A donor in a flat parabolic wire and a perpendicular magnetic field

The confinement has ω_x = 2, and B = 4 lies along z. In effective atomic units and without spin, H = ½(p + A)² + 2x² − 1/r, with A = (0, 4x). Enclose E, the second level with even parity under (x, y) → (−x, −y), in the 2D continuum.

Bounds, including intermediate ones, are rounded outwards (lower ones down, upper ones up). Gaps and percentages come from the printed numbers.

Expanded, H = H₀ − 1/r with H₀ = ½p² + 10x² + 4x p_y. Its normal modes have Ω⁴ − 20Ω² = 0, or Ω = 0 and 4.472. So its spectrum in the sector starts at E₀ ≈ 2.236.

Giving 0.095p² to the attraction puts its level n = 3/2 at −(2/9)/0.19. Then H₀ − 0.095p² has Ω⁴ − 16.2Ω² = 0, or Ω = 0 and 4.0249, so it's at least 2.0124. Together, E ≥ 0.8428.

To prove E ≥ ε, show that H − ε has at most one negative eigenvalue. For a share t of the kinetic energy, write H − ε = [t(p² + λ²)/2 − 1/r] + W. The bracket is diagonal in the Sturmians, which are Coulomb functions with the common exponent λ and ⟨1/r⟩ = 1. Its entries are tλn − 1, with n = radial nodes + |m| + ½, so only the first few are negative. If W ≥ 0, then W ≥ WP(PWP)⁻¹PW for any projector P (Aronszajn), and with P on a few Sturmians that leaves a finite matrix. For one function φ, with w = ⟨s, Wφ⟩ on each Sturmian s, the determinant changes sign, so that one negative eigenvalue is lifted, if ⟨φ, Wφ⟩ + Σw²/(tλn − 1) < 0. Sturmians left out of a table have w = 0.

Take t = 0.14, λ = 3.5 and ε = 1.21. Then H₀ − 0.07p² has Ω⁴ − 17.2Ω² = 0, or Ω = 0 and 4.1473, so it's at least 2.0736. That is at least ε + tλ²/2 = 2.0675, so W ≥ 0. For the single Sturmian φ with n, m = 3/2, 0,
  Wφ = [4.515/r − 7.335 + 10x² + 4x p_y]φ.
The table has each operator's element between s and φ at λ = 1. By scaling, w is their sum with the weights −7.335/3.5 ≈ −2.09571, 10/3.5³ ≈ 0.233236 and 4/3.5 ≈ 1.14286, plus 4.515 for s = φ.
s (n, m) | overlap | x² | x p_y | w | tλn − 1 | w²/(tλn − 1)
1/2, 0 | −1/2 | −9/8 | 0 | 0.7855 | −0.755 | −0.8172
3/2, 0 | 3/2 | 39/8 | 0 | 2.508 | −0.265 | −23.74
5/2, 0 | −1 | −63/8 | 0 | 0.2590 | 0.225 | 0.2981
5/2, 2 | 0 | −25√6/16 | −√6/4 | −1.593 | 0.225 | 11.28
5/2, −2 | 0 | −25√6/16 | √6/4 | −0.1928 | 0.225 | 0.1652
7/2, 0 | 0 | 45/8 | 0 | 1.312 | 0.715 | 2.407
7/2, 2 | 0 | 11√30/16 | √30/8 | 1.661 | 0.715 | 3.859
7/2, −2 | 0 | 11√30/16 | −√30/8 | 0.09581 | 0.715 | 0.013
9/2, 0 | 0 | −3/2 | 0 | −0.3499 | 1.205 | 0.1016
9/2, 2 | 0 | −3√10/8 | 0 | −0.2766 | 1.205 | 0.06349
9/2, −2 | 0 | −3√10/8 | 0 | −0.2766 | 1.205 | 0.06349
The last column and ⟨φ, Wφ⟩ = 2.508 add up to −3.8 < 0. That lifts one of the two negative eigenvalues, so E ≥ 1.21.

Now P takes all Sturmians with n ≤ N. The upper bound is Rayleigh–Ritz's in the same shells, with its own λ, and both are checked in interval arithmetic.
N | functions | λ | t | lower | upper | gap/binding | seconds, given λ
3/2 | 2 | 2.7 | 0.16 | 1.46 | 9.2 | 14 | 0.01
5/2 | 5 | 2.1 | 0.2 | 1.55 | 3.2 | 2.9 | 0.01
9/2 | 13 | 2.1 | 0.187 | 1.603 | 2.16 | 0.99 | 0.02
13/2 | 25 | 2.1 | 0.178 | 1.632 | 1.87 | 0.42 | 0.02
19/2 | 50 | 2.1 | 0.175 | 1.645 | 1.731 | 0.15 | 0.03
27/2 | 98 | 2.1 | 0.172 | 1.655 | 1.6847 | 0.053 | 0.05
39/2 | 200 | 2.1 | 0.1686 | 1.6662 | 1.67548 | 0.017 | 0.3
55/2 | 392 | 2.1 | 0.167 | 1.6721 | 1.67492 | 0.0050 | 1
73/2 | 685 | 8 | 0.0169 | 1.6748943 | 1.6749006 | 1.1e-5 | 4
With E₀ ≈ 2.23606798, the binding energy obeys 0.5611673 ≤ E₀ − E ≤ 0.5611737, and relative gaps use its lower end. The earlier lower bounds fall short of the best upper one by 148% (shared kinetic energy) and 83% (one-function projection). For a host like ZnSe (mass 0.16, permittivity 9) the energy unit is 53.8 meV, so this level lies about 30.2 meV below E₀ at 297 T.

Keeping only the lowest angular momenta, at N = 39/2 and the same λ, with t searched afresh:
max abs(m) | its weight in ψ at N = 73/2 (uncertified) | lower | upper
0 | 0.3265 | 1.55 | 7.0
2 | 0.5691 | 1.614 | 2.28
4 | 0.0695 | 1.645 | 1.94
6 | 0.0235 | 1.658 | 1.80
8 | 0.0076 | 1.664 | 1.726

The best Ritz function's moments (uncertified) are ⟨1/r⟩ ≈ 0.822, ⟨x²⟩ ≈ 0.192, ⟨y²⟩ ≈ 2.21 and ⟨L_z⟩ ≈ −0.107.

Other levels, bounded the same way:
sector | level | lower | upper | level − E ≥ | ≤
odd m | 1 | 1.23685 | 1.23686 | −0.43806 | −0.43803
even m | 1 | −1.26021 | −1.26018 | −2.93512 | −2.93507

Varying B:
B | E₀ | binding at least | at most
1.4 | 1.221 | 0.2899 | 0.2913
2.8 | 1.720 | 0.42331 | 0.42400
4 | 2.236 | 0.56116 | 0.56118
5.6 | 2.973 | 0.74695 | 0.74710